A rotating quantum dot: 5 electrons (4 up, 1 down) with angular momentum 13 at coupling 1/2

In the 2D continuum and in oscillator units, 5 electrons (4 up, 1 down) have H = Σ (pᵢ² + rᵢ²)/2 + Σ 1/(2rᵢⱼ), with ten pairs. Bound the lowest energy E with total angular momentum 13.

Final and intermediate bounds are rounded outwards (lower ones down, upper ones up), with their coefficients rounded in the safe direction. Gaps come from the printed bounds.

1. No repulsion. Angular momentum 13 takes at least 13 quanta, so E ≥ 13 + 5 = 18.

2. A tangent. 1/r is convex in r², so 1/r ≥ 3/(2d) − r²/(2d³) for any d > 0, which leaves a solvable oscillator. The sum of rᵢⱼ² is the particle number times the sum of squared distances from the centre of mass, so only the relative modes soften, to a frequency Ω. Here Ω² = 1 − 2.5/d³ and the constant is 7.5/d. The 13 quanta cost 1 each in the centre of mass and Ω < 1 otherwise, so with zero-point motion the oscillators give at least 1 + 17Ω. At and near the optimized d:
d = 2.7: Ω = √(1 − 2.5/2.7³) ≥ 0.9343 and E ≥ 1 + 17·0.9343 + 7.5/2.7 ≥ 19.6608
d = 3: Ω = √(1 − 2.5/3³) ≥ 0.9525 and E ≥ 1 + 17·0.9525 + 7.5/3 = 19.6925
d = 3.7: Ω = √(1 − 2.5/3.7³) ≥ 0.9750 and E ≥ 1 + 17·0.9750 + 7.5/3.7 ≥ 19.6020

3. The hyperradius. With ρ² = Σ rᵢⱼ²/5, convexity bounds the repulsion by g/ρ, where g = (1/2)·10^(3/2)/√5 ≥ 7.0710. States with exactly 13 quanta have densities ρʲexp(−ρ²) with j ≤ 33, so ⟨ρ⟩ ≤ Γ(35/2)/Γ(17) ≤ 4.0930, and the others lie at least 2 higher. By Bazley's projection, E ≥ 18 + min(7.0710/4.0930, 2) ≥ 19.7275.

4. A determinant. Fill the unit oscillator's orbitals, labelled by right and left circular quanta: (0,0) (1,0) (2,0) (3,0) for spin up; (7,0) for spin down. The pair distribution follows from the form factors ⟨a|e^(ik·r)|b⟩, quoted without e^(−x/2), where x = k²/2. Each mode contributes the Laguerre polynomial Lₙ(y) on the diagonal, and the squared modulus (m!/n!)y^(n−m)[Lₘ^(n−m)(y)]² between m < n quanta, with y = x/2. The squared form factors between different orbitals are x/2 for (0,0)(1,0); x²/8 for (0,0)(2,0); x³/48 for (0,0)(3,0); x − x²/2 + x³/16 for (1,0)(2,0); 3x²/8 − x³/8 + x⁴/96 for (1,0)(3,0); 3x/2 − 3x²/2 + x³/2 − x⁴/16 + x⁵/384 for (2,0)(3,0).
The diagonal form factors sum to 5 − 13x/2 + 25x²/8 − 3x³/4 + 35x⁴/384 − 7x⁵/1280 + 7x⁶/46080 − x⁷/645120, whose square is 25 − 65x + 147x²/2 − 385x³/8 + 1961x⁴/96 − 569x⁵/96 + 13879x⁶/11520 − 18589x⁷/107520 + 18043x⁸/1032192 − 6371x⁹/5160960 + 4639x¹⁰/77414400 − 43x¹¹/22118400 + 17x¹²/424673280 − x¹³/2123366400 + x¹⁴/416179814400.
Exchange removes the sum of all squared moduli, 4 + 3x²/2 − x³/2 + 11x⁴/96 − x⁵/96 + x⁶/2304 (spin up) and 1 − 7x + 35x²/2 − 119x³/6 + 1169x⁴/96 − 2149x⁵/480 + 6041x⁶/5760 − 41x⁷/252 + 12601x⁸/737280 − 2713x⁹/2211840 + 331x¹⁰/5529600 − 43x¹¹/22118400 + 17x¹²/424673280 − x¹³/2123366400 + x¹⁴/416179814400 (spin down).
Halving the rest, Σ⟨e^(ik·rᵢⱼ)⟩ = (10 − 29x + 109x²/4 − 667x³/48 + 781x⁴/192 − 691x⁵/960 + 7x⁶/90 − 3287x⁷/645120 + 251x⁸/1290240 − 61x⁹/15482880 + x¹⁰/30965760)e^(−x). By Fourier transformation, xʲe^(−x) adds to ⟨rˢ⟩ the Gaussian's value times (−s/2)(1 − s/2)…(j − 1 − s/2).
In Σ⟨1/rᵢⱼ⟩ the powers of x count as 1, 1/2, 3/4, 15/8, … times √(π/2), which gives (10 − 29/2 + 327/16 − 3335/128 + 27335/1024 − 43533/2048 + 1617/128 − 1410123/262144 + 1615185/1048576 − 2224365/8388608 + 692835/33554432)·√(π/2) ≤ 4.8507.
Its centre of mass isn't in the ground state, so the determinant is kept whole, with the oscillator energy 18, half of it kinetic.

5. The upper bound. Stretching that state by t gives ⟨H⟩ ≤ 9/t² + 9t² + 2.4254/t. At t = 1.033, E ≤ 20.3859.

Result: 19.7275 ≤ E ≤ 20.3859. Relative to the trial energy's rise above step 1, 2.3859, the gaps are 29.1% (tangent) and 27.6% (hyperradius).

The single tangent and the same determinant at other couplings, with gaps relative to the upper bound's rise above 18:
Coupling 0.1: 18.34208 ≤ 1 + 17·√(1 − 0.5/2.9³) + 1.5/2.9 ≤ E ≤ 9(1.007² + 1/1.007²) + 0.48507/1.007 ≤ 18.48345, a gap of 29.2%
Coupling 0.3: 19.0213 ≤ 1 + 17·√(1 − 1.5/2.96³) + 4.5/2.96 ≤ E ≤ 9(1.02² + 1/1.02²) + 1.45521/1.02 ≤ 19.4408, a gap of 29.1%
Coupling 0.75: 20.5253 ≤ 1 + 17·√(1 − 3.75/3³) + 11.25/3 ≤ E ≤ 9(1.05² + 1/1.05²) + 3.638025/1.05 ≤ 21.5506, a gap of 28.9%
Coupling 1.25: 22.160 ≤ 1 + 17·√(1 − 6.25/3.1³) + 18.75/3.1 ≤ E ≤ 9(1.08² + 1/1.08²) + 6.063375/1.08 ≤ 23.828, a gap of 28.6%
Coupling 2.5: 26.092 ≤ 1 + 17·√(1 − 12.5/3.3³) + 37.5/3.3 ≤ E ≤ 9(1.15² + 1/1.15²) + 12.12675/1.15 ≤ 29.253, a gap of 28.1%

Second case. 5 electrons (3 up, 2 down) have H = Σ (pᵢ² + rᵢ²)/2 + Σ 1/(2rᵢⱼ), with ten pairs.

1. No repulsion. As in the last case.

2. A tangent. As in the last case.

3. The hyperradius. As in the last case.

4. A determinant. Fill the unit oscillator's orbitals, labelled by right and left circular quanta: (3,0) (4,0) (5,0) for spin up; (0,0) (1,0) for spin down. The squared form factors between different orbitals are 2x − 3x² + 13x³/8 − 19x⁴/48 + 3x⁵/64 − x⁶/384 + x⁷/18432 for (3,0)(4,0); 5x²/4 − 5x³/4 + 15x⁴/32 − x⁵/12 + 23x⁶/3072 − x⁷/3072 + x⁸/184320 for (3,0)(5,0); 5x/2 − 5x² + 15x³/4 − 65x⁴/48 + 101x⁵/384 − 11x⁶/384 + x⁷/576 − x⁸/18432 + x⁹/1474560 for (4,0)(5,0); x/2 for (0,0)(1,0).
The diagonal form factors sum to 5 − 13x/2 + 19x²/8 − 5x³/16 + x⁴/64 − x⁵/3840, whose square is 25 − 65x + 66x² − 34x³ + 631x⁴/64 − 649x⁵/384 + 673x⁶/3840 − 169x⁷/15360 + 5x⁸/12288 − x⁹/122880 + x¹⁰/14745600.
Exchange removes the sum of all squared moduli, 3 − 3x + 15x²/4 − 11x³/4 + 75x⁴/64 − 91x⁵/320 + 21x⁶/512 − 11x⁷/3072 + 23x⁸/122880 − x⁹/184320 + x¹⁰/14745600 (spin up) and 2 + x²/4 (spin down).
Halving the rest, Σ⟨e^(ik·rᵢⱼ)⟩ = (10 − 31x + 31x² − 125x³/8 + 139x⁴/32 − 2699x⁵/3840 + 1031x⁶/15360 − 19x⁷/5120 + 9x⁸/81920 − x⁹/737280)e^(−x).
In Σ⟨1/rᵢⱼ⟩ the powers of x count as 1, 1/2, 3/4, 15/8, … times √(π/2), which gives (10 − 31/2 + 93/4 − 1875/64 + 14595/512 − 170037/8192 + 714483/65536 − 513513/131072 + 3648645/4194304 − 765765/8388608)·√(π/2) ≤ 4.9700.
Its centre of mass isn't in the ground state, so the determinant is kept whole, with the oscillator energy 18, half of it kinetic.

5. The upper bound. Stretching that state by t gives ⟨H⟩ ≤ 9/t² + 9t² + 2.485/t. At t = 1.034, E ≤ 20.4436.

Result: 19.7275 ≤ E ≤ 20.4436. Relative to the trial energy's rise above step 1, 2.4436, the gaps are 30.7% (tangent) and 29.3% (hyperradius).

The single tangent and the same determinant at other couplings, with gaps relative to the upper bound's rise above 18:
Coupling 0.1: 18.34208 ≤ 1 + 17·√(1 − 0.5/2.9³) + 1.5/2.9 ≤ E ≤ 9(1.007² + 1/1.007²) + 0.497/1.007 ≤ 18.49530, a gap of 30.9%
Coupling 0.3: 19.0210 ≤ 1 + 17·√(1 − 1.5/3³) + 4.5/3 ≤ E ≤ 9(1.02² + 1/1.02²) + 1.491/1.02 ≤ 19.4759, a gap of 30.8%
Coupling 0.75: 20.5253 ≤ 1 + 17·√(1 − 3.75/3³) + 11.25/3 ≤ E ≤ 9(1.05² + 1/1.05²) + 3.7275/1.05 ≤ 21.6358, a gap of 30.5%
Coupling 1.25: 22.160 ≤ 1 + 17·√(1 − 6.25/3.1³) + 18.75/3.1 ≤ E ≤ 9(1.08² + 1/1.08²) + 6.2125/1.08 ≤ 23.966, a gap of 30.3%
Coupling 2.5: 26.092 ≤ 1 + 17·√(1 − 12.5/3.3³) + 37.5/3.3 ≤ E ≤ 9(1.16² + 1/1.16²) + 12.425/1.16 ≤ 29.511, a gap of 29.7%

Those upper bounds use this case's own determinant. H doesn't involve spin, so every level of the more polarized first case also occurs here, and its upper bounds carry over. At coupling 1/2 that improves 20.4436 to E ≤ 20.3859.